Casimir bounds for Cu₆Mn₅ as an open chain of 11

Sites 1, 5, 6, 9, 10, 11 are Cu²⁺ (s = 1/2); sites 2, 3, 4, 7, 8 are Mn²⁺ (s = 5/2). H = Σ J Sᵢ·Sⱼ over 10 bonds (model values, cm⁻¹):
J = 30 on 1–2, 4–5, 6–7, 8–9
J = 10 on 5–6, 9–10, 10–11
J = 1 on 2–3, 3–4, 7–8
Bound E₀, the lowest of its 497,664 energies, by splitting H into solvable pieces.

Bounds are rounded outwards (lower ones down, upper ones up). Gaps, the slack and its shares come from the printed numbers.

If H is a sum of pieces, E₀ is at least the sum of their lowest eigenvalues. S(A) sums the spins on the sites A, so S(A)² = Σ s(s+1) + 2Σ Sᵢ·Sⱼ. Two such spins of sizes a and b, coupled to c (written a ⊗ b → c), have S(A)·S(B) = [c(c+1) − a(a+1) − b(b+1)]/2.

Minimizing each bond, E₀ ≥ −4×30×(1/2)×(5/2 + 1) − 3×(5/2)×(5/2 + 1) − 3×10×(1/2)×(1/2 + 1) = −258.75. That would need S₃·S(2,4) = −2×8.75 = −17.5, below its minimum −15.

A star is a site with some of its neighbours. A linear program shares the couplings among stars:
  S₃·S(2,4) ≥ −(5/2)×(5 + 1) = −15
  10 S₅·S(4,6) ≥ −10×(1/2)×(3 + 1) = −20
  S₇·S(6,8) ≥ −(5/2)×(3 + 1) = −10
  10 S₁₀·S(9,11) ≥ −10×(1/2)×(1 + 1) = −10
  30 S₁·S₂ ≥ −30×(1/2)×(5/2 + 1) = −52.5
  20 S₄·S₅ ≥ −20×(1/2)×(5/2 + 1) = −35
  29 S₆·S₇ ≥ −29×(1/2)×(5/2 + 1) = −50.75
  30 S₈·S₉ ≥ −30×(1/2)×(5/2 + 1) = −52.5
Pairs in several pieces get their full J: 20 + 10 = 30 on 4–5; 29 + 1 = 30 on 6–7. So E₀ ≥ −15 − 20 − 10 − 10 − 52.5 − 35 − 50.75 − 52.5 = −245.75.

Any state's mean energy bounds E₀ from above. A collinear state with 2, 4, 6, 8, 10 down satisfies every bond and gives −4×37.5 − 3×6.25 − 3×2.5 = −176.25. In a coupled state Sᵢ acts as gᵢS(A) (projection theorem), with g = 1 at first. Joining A to B adds the energy K times the product S(A)·S(B), where K = Σ J gᵢgⱼ over the bonds between them:
  S₁ with S₂, 1/2 ⊗ 5/2 → 2: product (6 − 0.75 − 8.75)/2 = −1.75, K = 30, energy −52.5; g scales by (0.75 − 1.75)/6 = −1/6 and 7/6.
  S₆ with S₇, 1/2 ⊗ 5/2 → 2: product (6 − 0.75 − 8.75)/2 = −1.75, K = 30, energy −52.5; g scales by (0.75 − 1.75)/6 = −1/6 and 7/6.
  S₄ with S₅, 5/2 ⊗ 1/2 → 2: product (6 − 8.75 − 0.75)/2 = −1.75, K = 30, energy −52.5; g scales by (8.75 − 1.75)/6 = 7/6 and −1/6.
  S(1,2) with S(4,5), 2 ⊗ 2 → 4: product (20 − 6 − 6)/2 = 4, K = 0, energy 0; g scales by 1/2 and 1/2.
  S(6,7) with S₈, 2 ⊗ 5/2 → 1/2: product (0.75 − 6 − 8.75)/2 = −7, K = 1×(7/6) = 7/6, energy −49/6; g scales by (6 − 7)/0.75 = −4/3 and 7/3.
  S(6,7,8) with S₉, 1/2 ⊗ 1/2 → 0: product (0 − 0.75 − 0.75)/2 = −0.75, K = 30×(7/3) = 70, energy −52.5.
  S₁₀ with S₁₁, 1/2 ⊗ 1/2 → 0: product (0 − 0.75 − 0.75)/2 = −0.75, K = 10, energy −7.5.
  S(1,2,4,5) with S₃, 4 ⊗ 5/2 → 3/2: product (3.75 − 20 − 8.75)/2 = −12.5, K = 2×1×(7/12) = 7/6, energy −175/12.
So E₀ ≤ −4×52.5 − 49/6 − 7.5 − 175/12 = −240.25, with S = 3/2 carried by S(1…5).

method | certified E₀ | relative gap to −241.411
10 bonds | ≥ −258.75 | 7.2%
+ 9 stars | ≥ −245.75 | 1.8%
+ mixtures of S(A)², S(B)², S(A)·S(B) on pairs, ≤ 6 connected sites, stars or bicliques (0.2 s) | ≥ −245.75 | 1.8%
SDP, ⟨O†O⟩ ≥ 0 for O linear in the spins (55 moments, <0.1 s) | ≥ −356.16 | 48%
SDP, O quadratic (1280 moments, 1 s) | ≥ −241.478 | 0.028%
collinear | ≤ −176.25 | 27%
coupled | ≤ −240.25 | 0.48%
matrix-product state (35 multiplets kept, S = 3/2, 0.7 s) | ≤ −241.411 | 0

Uncertified ⟨Sᵢ·Sⱼ⟩ in the matrix-product state (coupled state in brackets): −1.75 (−1.75) on 1–2, −7.35 (−7.29) on 2–3, −7.22 (−7.29) on 3–4, −1.75 (−1.75) on 4–5, −0.11 (0.00) on 5–6, −1.75 (−1.75) on 6–7, −7.85 (−8.17) on 7–8, −1.74 (−1.75) on 8–9, −0.11 (0.00) on 9–10, −0.72 (−0.75) on 10–11. The last split's slack, −241.411 + 245.75 = 4.339, divides among its pieces by how far their means in that state (from unrounded correlations) exceed their minima:
piece | mean | minimum | share
10 S₁₀·S(9,11) | −8.24 | −10 | 41%
10 S₅·S(4,6) | −18.58 | −20 | 33%
S₃·S(2,4) | −14.57 | −15 | 10%
S₇·S(6,8) | −9.60 | −10 | 9%
30 S₈·S₉ | −52.31 | −52.5 | 4%
29 S₆·S₇ | −50.665 | −50.75 | 2%
20 S₄·S₅ | −34.940 | −35 | 1%
30 S₁·S₂ | −52.494 | −52.5 | <0.5%